Three lower bounds compared for a well between two plateaus

(a) A particle on the line has H = −d²/dx² + V with V = 8 tanh⁴x − 2 tanh x (ħ²/2m = 1). E₀ is its lowest energy. Bound E₀ by a solvable potential, by a factorization and by Temple's inequality.
(b) As in (a), with V = 20 tanh⁴x − 2 tanh x.

Bounds are rounded outwards (lower ones down, upper ones up), and energy variances are rounded up. Gaps, percentages and ratios of misses come from the rounded numbers as printed.

(a) Put t = tanh x ∈ (−1, 1), so that t′ = 1 − t² and V = 8t⁴ − 2t, which tends to 10 on the left and 6 on the right.

The Rosen–Morse potential V₀ = 6t² − 2t has levels eₙ = 6 − (2 − n)² − 1/(2 − n)² while 2 − n > 1, and a continuum from 4. Since
  V − V₀ + 9/8 = 8t⁴ − 6t² + 9/8 = 8(t² − 3/8)² ≥ 0
min–max gives E₀ ≥ 7/4 − 9/8 = 5/8.

For real W(x), integrating ‖ψ′ + Wψ‖² by parts gives H = A†A + U, with A = d/dx + W and U = V + W′ − W². As A†A ≥ 0, E₀ ≥ inf U, and a number lies under U if the difference can be written with no negative term. With W = kt³ + bt + a, U = −k²t⁶ + (−2bk − 3k + 8)t⁴ − 2akt³ + (−b² − b + 3k)t² − (2ab + 2)t + b − a², and inf U is largest near a = −0.532, b = 1.56 and k = 0.905. For W = 7t³/8 + 25t/16 − 1/2,
  W′ = −21t⁴/8 + 17t²/16 + 25/16 and W² = 49t⁶/64 + 175t⁴/64 − 7t³/8 + 625t²/256 − 25t/16 + 1/4
  U = −49t⁶/64 + 169t⁴/64 + 7t³/8 − 353t²/256 − 7t/16 + 21/16
  U − 2063/2048 = (t − 1/2)²[(t + 2/3)²[(t + 1)(49/48 − 49t/64) + 803/768] + (913t/3456 + 1393/4608)] + 17t²/1024 ≥ 0
so E₀ ≥ 2063/2048 > 1.007.

Let E₁ be the bottom of the rest of the spectrum. The Rosen–Morse potential V₀ = 88t²/9 − 16t/9 has levels eₙ = 88/9 − (8/3 − n)² − (64/81)/(8/3 − n)² while 8/3 − n > 2√2/3, and a continuum from 8. Since
  V − V₀ + 16/5 = 8t⁴ − 88t²/9 − 2t/9 + 16/5 = 8(t² − 5/8)² + (2/9)(t − 1/2)² + 7/360 ≥ 0
min–max gives E₁ ≥ 1511/225 − 16/5 = 791/225 > 7/2. If E₁ ≥ ρ, then (H − E₀)(H − ρ) ≥ 0, so a state of mean energy η < ρ and variance σ² gives Temple's bounds η − σ²/(ρ − η) ≤ E₀ ≤ η.

For ψ = φ = e^(x/2) sech²x, (H − 7/4)ψ = (8t⁴ − 6t²)φ. Averaging over the normalized φ², (n + 4)⟨tⁿ⁺¹⟩ = n⟨tⁿ⁻¹⟩ + ⟨tⁿ⟩, so ⟨t²⟩ = 1/4, ⟨t⁴⟩ = 1/8, ⟨t⁶⟩ = 5/64 and ⟨t⁸⟩ = 7/128. Then
  (ψ, (H − 7/4)ψ) = ⟨8t⁴ − 6t²⟩ = 1 − 3/2 = −1/2
  ‖(H − 7/4)ψ‖² = ⟨64t⁸ − 96t⁶ + 36t⁴⟩ = 7/2 − 15/2 + 9/2 = 1/2
so η = 7/4 − 1/2 = 5/4 and σ² = 1/2 − (1/2)² = 1/4. Thus E₀ ≥ 5/4 − (1/4)/(7/2 − 5/4) = 41/36 > 1.138.

So 1.138 ≤ E₀ ≤ 1.250, a gap of 6.2% of the zero-point energy (1.82). Numerically (uncertified) E₀ ≈ 1.2235. On the same scale the lower bounds 0.625, 1.007 and 1.138 miss it by 33%, 12% and 4.7%, and the upper by 1.5%. Here Temple's inequality comes 0.2165/0.0855 ≈ 2.5 times closer than the factorization.

(b) Put t = tanh x ∈ (−1, 1), so that t′ = 1 − t² and V = 20t⁴ − 2t, which tends to 22 on the left and 18 on the right.

The Rosen–Morse potential V₀ = 6t² − 2t has levels eₙ = 6 − (2 − n)² − 1/(2 − n)² while 2 − n > 1, and a continuum from 4. Since
  V − V₀ + 9/20 = 20t⁴ − 6t² + 9/20 = 20(t² − 3/20)² ≥ 0
min–max gives E₀ ≥ 7/4 − 9/20 = 13/10.

With W = kt³ + bt + a, U = −k²t⁶ + (−2bk − 3k + 20)t⁴ − 2akt³ + (−b² − b + 3k)t² − (2ab + 2)t + b − a², and inf U is largest near a = −0.387, b = 2.25 and k = 1.84. For W = 9t³/5 + 11t/5 − 2/5,
  W′ = −27t⁴/5 + 16t²/5 + 11/5 and W² = 81t⁶/25 + 198t⁴/25 − 36t³/25 + 121t²/25 − 44t/25 + 4/25
  U = −81t⁶/25 + 167t⁴/25 + 36t³/25 − 41t²/25 − 6t/25 + 51/25
  U − 3847/2025 = (t − 1/3)²[(t + 1/2)²[(t + 1)(108/25 − 81t/25) + 5247/8300] + (784/2075)(t + 85/336)²] + 19t²/225 ≥ 0
so E₀ ≥ 3847/2025 > 1.899.

The Rosen–Morse potential V₀ = 63t²/4 − 7t/4 has levels eₙ = 63/4 − (7/2 − n)² − (49/64)/(7/2 − n)² while 7/2 − n > √14/4, and a continuum from 14. Since
  V − V₀ + 10/3 = 20t⁴ − 63t²/4 − t/4 + 10/3 = 20(t² − 2/5)² + (1/4)(t − 1/2)² + 17/240 ≥ 0
min–max gives E₁ ≥ 3751/400 − 10/3 = 7253/1200 > 6.

For ψ = φ = e^(x/2) (sech x)^(13/4), (H − 3)ψ = (20t⁴ − 221t²/16 + 5t/4)φ. Averaging over the normalized φ², (n + 13/2)⟨tⁿ⁺¹⟩ = n⟨tⁿ⁻¹⟩ + ⟨tⁿ⟩, so ⟨t⟩ = 2/13, ⟨t²⟩ = 2/13, ⟨t³⟩ = 12/221, ⟨t⁴⟩ = 12/221, ⟨t⁵⟩ = 40/1547, ⟨t⁶⟩ = 40/1547 and ⟨t⁸⟩ = 16/1105. Then
  (ψ, (H − 3)ψ) = ⟨20t⁴ − 221t²/16 + 5t/4⟩ = 240/221 − 17/8 + 5/26 = −1497/1768
  ‖(H − 3)ψ‖² = ⟨400t⁸ − 1105t⁶/2 + 50t⁵ + 48841t⁴/256 − 1105t³/32 + 25t²/16⟩ = 1280/221 − 100/7 + 2000/1547 + 663/64 − 15/8 + 25/104 = 150861/99008
so η = 3 − 1497/1768 = 3807/1768 and σ² = 150861/99008 − (1497/1768)² < 0.807. Thus E₀ ≥ 3807/1768 − 0.807/(6 − 3807/1768) > 1.943.

So 1.943 ≤ E₀ ≤ 2.154, a gap of 8.3% of the zero-point energy (2.54). Numerically (uncertified) E₀ ≈ 2.0990. On the same scale the lower bounds 1.300, 1.899 and 1.943 miss it by 31%, 7.9% and 6.1%, and the upper by 2.2%. Here Temple's inequality comes 0.2/0.156 ≈ 1.3 times closer than the factorization.